Quantum Max Cut on a graph with 7 vertices and 10 edges

On 7 qubits, hᵢⱼ = (1 − SWAPᵢⱼ)/2 projects on a singlet. Bound the top eigenvalue λ of Σ hᵢⱼ over the 10 edges 1–2, 2–3, 3–4, 3–5, 4–5, 4–6, 4–7, 5–6, 5–7, 6–7.

Bounds are rounded outwards (lower ones down, upper ones up). Percentages come from the printed bounds, and the share of λ that the matching achieves is rounded down.

Any state's score bounds λ from below. A maximum cut, {1,3,6,7} | {2,4,5}, misses 4–5, 6–7, and scores 8/2 as a product state. Singlets on the matching 2–3, 4–7, 5–6 leave 1/4 on the other edges, and score 3 + 7/4 = 4.75.

From above, a star of d edges has Σh ≤ (d+1)/2, so the positive parts of 2⟨h⟩ − 1 form a fractional matching. Its dual, yᵢ + yⱼ ≥ 1 with y = 1 on {2} and 1/2 on {3…7} (0 elsewhere), gives λ ≤ (10 + 3.5)/2 = 6.75.

Squares of Hermitian operators are nonnegative, and expand by h² = h and {hᵢⱼ, hᵢₖ} = (hᵢⱼ + hᵢₖ − hⱼₖ)/2. Images are under the 4 symmetries generated by (6 7) and (4 5).
  (9 − 7h₁₂ − 4h₂₃)² = 81 − 63h₁₂ − 42h₂₃ − 14h₁₃, weight 2
  (2 − (h₂₃ + h₃₄ + h₃₅))² = 4 − 2(h₂₃ + h₃₄ + h₃₅) − 0.5(h₂₄ + h₂₅ + h₄₅), weight 21
  (2 − (h₃₄ + h₄₅ + h₄₆ + h₄₇))² = 4 − 1.5(h₃₄ + h₄₅ + h₄₆ + h₄₇) − 0.5(h₃₅ + h₃₆ + h₃₇ + h₅₆ + h₅₇ + h₆₇), weight 42, 2 images
  (3 − 2(h₄₆ + h₄₇ + h₆₇))² = 9 − 6(h₄₆ + h₄₇ + h₆₇), weight 7, 2 images
The weighted sum is ≥ 0, with constant 2×81 + 21×4 + 2×42×4 + 2×7×9 = 708. Dropping non-edges, each coefficient of −h should reach 126:
  1–2: 2×63 = 126
  2–3: 2×42 + 21×2 = 126
  3–4, 3–5: 21×2 + 42×1.5 + 42×0.5 = 126
  4–5: 21×0.5 + 2×42×1.5 = 136.5
  4–6, 4–7, 5–6, 5–7: 42×1.5 + 42×0.5 + 7×6 = 126
  6–7: 2×42×0.5 + 2×7×6 = 126
So λ ≤ 708/126 < 5.6191.

Diagonalization certifies 5.39211 ≤ λ ≤ 5.39212. Measured from the lower end, the stars are 25% off and these squares 4.2%. At level k of a hierarchy, a semidefinite program finds the best sum of squares of degree-k polynomials in Paulis or swaps:
  Pauli level 1 (12 moments): λ ≤ 7.0001, 30% off
  swap level 1 (53 moments): λ ≤ 5.4217, 0.55% off
  Pauli level 2 (53 moments): λ ≤ 5.3963, 0.078% off
  swap level 2 (89 moments, 0.4 s): λ ≤ 5.39212, <0.001% off

Uncertified ⟨h⟩ at swap level 1 (in brackets, the top eigenstate), for one edge of each symmetry class: 0.86 (0.88) on 1–2, 0.58 (0.56) on 2–3, 0.63 (0.61) on 3–4, 0.02 (0.00) on 4–5, 0.65 (0.68) on 4–6, 0.08 (0.00) on 6–7. The relaxation puts 4.046 on the 10 pairs within {3…7}, where a total spin ≥ 1/2 allows (5 − 1)(5 + 3)/8 = 4. That constraint alone gives 5.4095, closing 41% of the gap.

Total spin 7/2 scores 0. For each lower total spin S, the top eigenvalue, and its bound from swap level 1 with ⟨hS²⟩ = S(S+1)⟨h⟩ imposed:
  S = 5/2, irrep [6,1], dimension 7 − 1 = 6: x/2 ≈ 2.631, where x³ − 9x² + 21x − 7 = 0; bound 2.631
  S = 3/2, irrep [5,2], dimension 21 − 7 = 14: 4.295; bound 4.394
  S = 1/2, irrep [4,3], dimension 35 − 21 = 14: 5.392; bound 5.414
Only S = 1/2 has a bound reaching λ.

By the printed squares alone, the matching achieves 4.75/5.6191 ≥ 84.5% of λ.